Anharmonic zero-point energy of SO₂

In dimensionless normal coordinates q ∈ ℝ³, without rotational and Coriolis terms, model SO₂ by H = Σωᵢ(pᵢ² + qᵢ²)/2 + V₃ + V₄ + 0.015Σqᵢ⁶, with pᵢ = −i∂ᵢ. In cm⁻¹, ω₁ = 1376 (O–S stretch), ω₂ = 1179 (O–S stretch) and ω₃ = 523 (bend), and

V₃ = −154q₁²q₂ − 41q₂³ − 19q₂²q₃ + 12q₂q₃² − 6.2q₃³,
V₄ = 2.7q₁⁴ + 14q₁²q₂² − 6.2q₁²q₃² + 1.7q₂⁴ − 3.6q₂²q₃² + 0.2q₃⁴.

These are the leading terms, rounded, of a fit to B3LYP/def2-TZVPP gradients, and the sextic wall is added by hand. Bound the lowest eigenvalue E. All claims are about this model, not about experiment.

Bounds, including any figure marked "at least", are rounded outwards (lower ones down, upper ones up), and the threshold for t is rounded up. Widths and percentages come from the printed numbers.

The wall is needed. Without it, the potential along q = t(0, 1, 1) is 851t² − 54.2t³ − 1.7t⁴, negative beyond t = 11.6, so a wave packet moved out there has arbitrarily low energy.

The harmonic ground state has energy 1539, plus ¾(2.7 + 1.7 + 0.2) + ¼(14 − 6.2 − 3.6) = 4.5 from V₄ and 0.084375 from the wall. So E ≤ 1543.584375. At second order, V₃'s mean slopes lower this by 132.5²/2358 + 18.8²/1046 = 7.783, and its three-quantum states by 1.931 (1.508 from q₁²q₂). The result, 1533.870, is no bound.

For polynomials Wᵢ(q), ‖(∂ᵢ + Wᵢ)ψ‖² ≥ 0 says that pᵢ² ≥ ∂ᵢWᵢ − Wᵢ². So E ≥ L if the potential plus Σωᵢ(∂ᵢWᵢ − Wᵢ²)/2 − L is a sum of squares. A semidefinite program finds W and Gram matrices of sizes 13 and 7, which are then made exact and checked. The slack is the distance from L to the best upper bound, 1533.97, relative to the 9.61 by which the harmonic state lies above that.

terms in Wᵢ | coefficients | L | slack | time
linear | 7 | 1058.6 | 4950% | 100 ms
linear, and qᵢ², qᵢ³ | 12 | 1397.4 | 1420% | 100 ms
any quadratic (without qᵢ³) | 17 | 1473.4 | 630% | 100 ms
cubic in qᵢ and one other mode | 30 | 1532.8 | 12% | 90 ms
any cubic | 33 | 1532.8 | 12% | 100 ms

Ritz's method gives E ≤ 1535.87 with up to 2 quanta (10 states), 1533.98 with up to 4 quanta (35 states) and 1533.97 with up to 6 quanta (84 states). Up to 14 quanta change none of these digits.

The last certificate's largest terms are

W₁ ≈ 0.999q₁ − 0.078q₁q₂ + 0.004q₁q₃ − 0.002q₁q₃² + 0.002q₁q₂²
W₂ ≈ 0.999q₂ − 0.078 − 0.039q₁² − 0.035q₂² − 0.009q₂q₃
W₃ ≈ 0.997q₃ − 0.017 − 0.016q₂² − 0.012q₃² + 0.011q₂q₃

To first order, −154q₁²q₂ calls for 2·(−154)/3931 = −0.078 as the coefficient of q₁q₂ in W₁; the optimum has −0.078. The dual program is a relaxation: it minimizes the energy over moments of q that obey just these inequalities. The next table gives the fall in L when one Wᵢ alone is kept linear, and uncertified moments for linear W / cubic W / the best Ritz state.

mode | loss | ⟨q⟩ | ⟨q²⟩ | ⟨q⁴⟩
1 (1376) | 130 | 0 | 0.768 / 0.505 / 0.505 | 44.14 / 0.59 / 0.77
2 (1179) | 90 | 0.037 / 0.113 / 0.112 | 0.666 / 0.518 / 0.517 | 32.69 / 0.67 / 0.81
3 (523) | 9.5 | 0.050 / 0.037 / 0.037 | 1.002 / 0.505 / 0.505 | 77.71 / 0.77 / 0.77

Of the first row's slack, the second row (one-mode terms) removes 71%, and the fourth (those and pairs of modes) 99.75%. For this model of SO₂, 1532.8 ≤ E ≤ 1533.97, a width of 0.076% of E. The harmonic value 1539 is too high by at least 5.0, and the second-order one is not excluded. With the wall raised from 0.015, the same methods give [1533.51, 1534.15] (width 0.64) at 0.045 and [1534.17, 1534.78] (width 0.61) at 0.15.

Gaps and ratios use the printed bounds unless stated. Intermediate decimals and uncertified values are each rounded from full precision. The final lower bound is the row 'any cubic', and needs its whole certificate, not just the terms printed.